Density-matrix bounds for disulfur monoxide (SSO) as the orbital space grows

The model geometry is Cs, with these bond lengths in Å: S1–O 1.47; S1–S2 1.90. Angle: S2–S1–O 118°. H(M) is the Coulomb Hamiltonian of 6 electrons in the 3 highest filled orbitals of restricted Hartree–Fock/cc-pVDZ and the first M − 3 of their MP2 natural virtual orbitals, with 17 inner orbitals (14 a′, 3 a″) kept full. This finite model is defined by its integrals in double precision, and its lower bounds say nothing about the continuum.

Orbitals (Cs labels; main atomic weights; outer means beyond the valence shells):
1 (a′): mixed; O 2p 45%, S2 3p 28%
2 (a″): mixed π; S2 3p 62%, O 2p 28%
3 (a′): on S2; S2 3p 85%
4 (a″): π*(S1–O, S1–S2); S1 3p 47%, S2 3p 30%
5 (a′): σ*(S1–S2); S2 3p 37%, S1 3p 33%, non-valence 12%
6 (a′): partly outer
7 (a′), 8 (a″), 9 (a′), 10 (a′), 11 (a″): outer S2 d
12 (a′), 13 (a″): outer

E(M) is its lowest singlet eigenvalue, in millihartree (mEh) from the Hartree–Fock determinant Φ, at −869.8463 hartree. How tight are the lower bounds at M = 4, 5, 6, 7, 9, 11 and 13, and does a bound for one space hold in the next?

Energy bounds are rounded outwards (lower ones down, upper ones up), and the tabulated MP2, CCSD and CCSD(T) energies towards E. The gaps and percentages that follow come from the printed numbers, and are rounded up where marked ≤.

⟨H⟩ is linear in the one- and two-electron density matrices (the moments), so its minimum under conditions that every state obeys is a lower bound, here certified in interval arithmetic. The minimizing moments are called the optimum. With annihilators a, occupations n = a†a and their total N, ⟨B†B⟩ ≥ 0 for any linear combination B of monomials aa (D), a†a† (Q) or a†a (G). For aaa (T1) or a†aa (T2), the three-electron terms cancel in ⟨B†B + BB†⟩ ≥ 0. The moments are spin-invariant, and obey the sum rules ⟨X(N − 6)⟩ = ⟨XS_z⟩ = 0 for X = 1 or a†a.

The MP2 occupations of orbitals 4 to 13 are 0.053, 0.021, 0.017, 0.0072, 0.0069, 0.0054, 0.0047, 0.0046, 0.0023, 0.0021. Full CI gives the trial states Ψ, which are numerically exact.
M | determinants | totally symmetric singlet functions | distinct moments | E ≤
4 | C(4,3)² = 16 | 6 | 50 | −25.8978
5 | C(5,3)² = 100 | 28 | 106 | −42.8583
6 | C(6,3)² = 400 | 95 | 204 | −58.2219
7 | C(7,3)² = 1,225 | 260 | 365 | −64.6491
9 | C(9,3)² = 7,056 | 1,292 | 918 | −79.414
11 | C(11,3)² = 27,225 | 4,595 | 1,969 | −94.06
13 | C(13,3)² = 81,796 | 13,106 | 3,758 | −101.85

Lower bounds, each with its gap over the correlation energy −E(M) and its seconds (– was not run):
M | DQ | DQG | DQG+T1 | DQG+T1+T2
4 | −25.8979 (≤ 0.00039%, 0.04) | −25.8979 (≤ 0.00039%, 0.06) | −25.8979 (≤ 0.00039%, 0.08) | −25.8979 (≤ 0.00039%, 0.1)
5 | −137.3 (220%, 0.05) | −44.546 (3.9%, 0.1) | −43.766 (2.1%, 0.2) | −42.9075 (0.11%, 0.5)
6 | −340 (484%, 0.1) | −60.87 (4.5%, 0.2) | −59.926 (2.9%, 0.3) | −58.3716 (0.26%, 1.3)
7 | −356 (451%, 0.2) | −69.70 (7.8%, 0.4) | −67.40 (4.3%, 0.7) | −64.8349 (0.29%, 3.9)
9 | −416 (424%, 1.2) | −86.76 (9.3%, 1.8) | −84.93 (6.9%, 3.8) | −79.723 (0.39%, 35)
11 | −475 (405%, 5.9) | −102.62 (9.1%, 8.8) | −101.15 (7.5%, 17) | –
13 | −532 (422%, 25) | −111.17 (9.2%, 34) | – | –
At M = 4 there are only two holes, for which Q is exact.

At M = 5 (moments are uncertified), the DQG optimum violates T1, for example on orbitals 1 [mixed], 2 [mixed π], 3 [on S2], 4 [π*(S1–O, S1–S2)] and 5 [σ*(S1–S2)]. Take B₁ = a₃↓a₃↑a₁↑, B₂ = a₅↑a₄↑a₂↓ and B₃ = a₅↓a₅↑a₁↑, with {B₁†, B₂} = 0 (braces are anticommutators).
rounded mean of | Ψ | DQG
{B₁†, B₁} = n₁↑n₃↑n₃↓ + (1−n₁↑)(1−n₃↑)(1−n₃↓) = 1 − n₁↑ − n₃↑ − n₃↓ + n₁↑n₃↑ + n₁↑n₃↓ + n₃↑n₃↓ | 0.9867 | 0.9867
{B₂†, B₂} = n₂↓n₄↑n₅↑ + (1−n₂↓)(1−n₄↑)(1−n₅↑) | 0.0075 | 0.0083
{B₃†, B₃} = n₁↑n₅↑n₅↓ + (1−n₁↑)(1−n₅↑)(1−n₅↓) | 0.0015 | 0.0010
{B₁†, B₃} = [n₁↑ + (1−n₁↑)]a†₃↑a†₃↓a₅↓a₅↑ = a†₃↑a†₃↓a₅↓a₅↑ | −0.0224 | −0.0338
{B₂†, B₃} = −[n₅↑ + (1−n₅↑)]a†₂↓a†₄↑a₅↓a₁↑ = −a†₂↓a†₄↑a₅↓a₁↑ | −0.0022 | −0.0035
For B = B₁ + 6B₂ + 17B₃, the last column gives ⟨B†B + BB†⟩ = 0.9867 + 36×0.0083 + 289×0.0010 − 34×0.0338 − 204×0.0035 = −0.2887, against 0.4798 in Ψ. Alone, this 3×3 block gives E ≥ −44.431, closing 6.8% of the gap.

At M = 5, the DQG optimum violates T2, for example on orbitals 1 [mixed], 2 [mixed π], 4 [π*(S1–O, S1–S2)] and 5 [σ*(S1–S2)]. Take B₁ = a†₁↓a₂↑a₁↑ and B₂ = a†₄↓a₅↑a₁↑.
rounded mean of | Ψ | DQG
{B₁†, B₁} = n₁↑(1−n₁↓)n₂↑ + (1−n₁↑)n₁↓(1−n₂↑) = n₁↓ − n₁↑n₁↓ + n₁↑n₂↑ − n₁↓n₂↑ | 0.0066 | 0.0075
{B₂†, B₂} = n₁↑(1−n₄↓)n₅↑ + (1−n₁↑)n₄↓(1−n₅↑) | 0.0016 | 0.0005
{B₁†, B₂} = [n₁↑ + (1−n₁↑)]a†₂↑a†₄↓a₅↑a₁↓ = a†₂↑a†₄↓a₅↑a₁↓ | 0.0022 | 0.0035
In the last column the cross term's size exceeds the Cauchy–Schwarz limit √(0.0075×0.0005) = 0.0019. For B = B₁ − 2B₂, ⟨B†B + BB†⟩ = 0.0075 + 4×0.0005 − 4×0.0035 = −0.0045, against 0.0042 in Ψ. Alone, this 2×2 block gives E ≥ −44.500, closing 2.7% of the gap.

At M = 6, the DQG optimum violates T1, for example on orbitals 2 [mixed π], 3 [on S2] and 6 [partly outer]. Take B₁ = a₆↓a₃↑a₂↑ and B₂ = a₆↑a₃↑a₂↓.
rounded mean of | Ψ | DQG
{B₁†, B₁} = n₂↑n₃↑n₆↓ + (1−n₂↑)(1−n₃↑)(1−n₆↓) = 1 − n₂↑ − n₃↑ − n₆↓ + n₂↑n₃↑ + n₂↑n₆↓ + n₃↑n₆↓ | 0.0053 | 0.0036
{B₂†, B₂} = n₂↓n₃↑n₆↑ + (1−n₂↓)(1−n₃↑)(1−n₆↑) | 0.0007 | 0.0002
{B₁†, B₂} = [n₃↑ + (1−n₃↑)]a†₂↑a†₆↓a₆↑a₂↓ = a†₂↑a†₆↓a₆↑a₂↓ | 0.0008 | 0.0020
In the last column the cross term's size exceeds the Cauchy–Schwarz limit √(0.0036×0.0002) = 0.0008. For B = B₁ − 2B₂, ⟨B†B + BB†⟩ = 0.0036 + 4×0.0002 − 4×0.0020 = −0.0036, against 0.0049 in Ψ. Alone, this 2×2 block gains next to nothing.

At M = 6, the DQG optimum violates T2, for example on orbitals 2 [mixed π], 4 [π*(S1–O, S1–S2)] and 6 [partly outer]. Take B₁ = a†₆↓a₆↑a₄↑ and B₂ = a†₂↓a₄↑a₂↑.
rounded mean of | Ψ | DQG
{B₁†, B₁} = n₄↑n₆↑(1−n₆↓) + (1−n₄↑)(1−n₆↑)n₆↓ = n₆↓ + n₄↑n₆↑ − n₄↑n₆↓ − n₆↑n₆↓ | 0.0049 | 0.0030
{B₂†, B₂} = n₂↑(1−n₂↓)n₄↑ + (1−n₂↑)n₂↓(1−n₄↑) | 0.0003 | 0.0001
{B₁†, B₂} = −[n₄↑ + (1−n₄↑)]a†₂↓a†₆↑a₆↓a₂↑ = −a†₂↓a†₆↑a₆↓a₂↑ | −0.0008 | −0.0020
In the last column the cross term's size exceeds the Cauchy–Schwarz limit √(0.0030×0.0001) = 0.0005. For B = B₁ + 2B₂, ⟨B†B + BB†⟩ = 0.0030 + 4×0.0001 − 4×0.0020 = −0.0046, against 0.0029 in Ψ. Alone, this 2×2 block gives E ≥ −60.85, closing 0.8% of the gap.

The best bounds enclose the fall in E at each step. The last two columns name the first trial state that lies below the smaller space's lower bound.
step | at least | at most | undercuts DQG | undercuts DQ
4 → 5 | −25.8979 − (−42.8583) = 16.9604 | −25.8978 − (−42.9075) = 17.0097 | M = 5 | M = 5
5 → 6 | −42.9075 − (−58.2219) = 15.3144 | −42.8583 − (−58.3716) = 15.5133 | M = 6 | none here
6 → 7 | −58.3716 − (−64.6491) = 6.2775 | −58.2219 − (−64.8349) = 6.613 | M = 7 | none here
7 → 9 | −64.8349 − (−79.414) = 14.5791 | −64.6491 − (−79.723) = 15.0739 | M = 9 | none here
9 → 11 | −79.723 − (−94.06) = 14.337 | −79.414 − (−101.15) = 21.736 | M = 11 | none here
11 → 13 | −101.15 − (−101.85) = 0.7 | −94.06 − (−111.17) = 17.11 | none here | none here
So a bound does not carry over: the best one for M = 4, 5, 6, 7, 9 or 11 is provably false in the next space.

Floating-point approximations, and the side of E(M) on which the bounds put them:
M | MP2 | CCSD | CCSD(T)
4 | −13.6 above | −25.8979 undecided | −25.8979 undecided
5 | −31.8 above | −42.49 above | −42.63 above
6 | −50.3 above | −57.36 above | −57.71 above
7 | −55.3 above | −63.70 above | −64.14 above
9 | −69.1 above | −77.63 above | −78.87 above
11 | −83.2 above | −91.3 above | −93.53 above
13 | −89.0 above | −98.2 above | −101.31 above
With all 30 virtual orbitals, MP2 gives −103.1.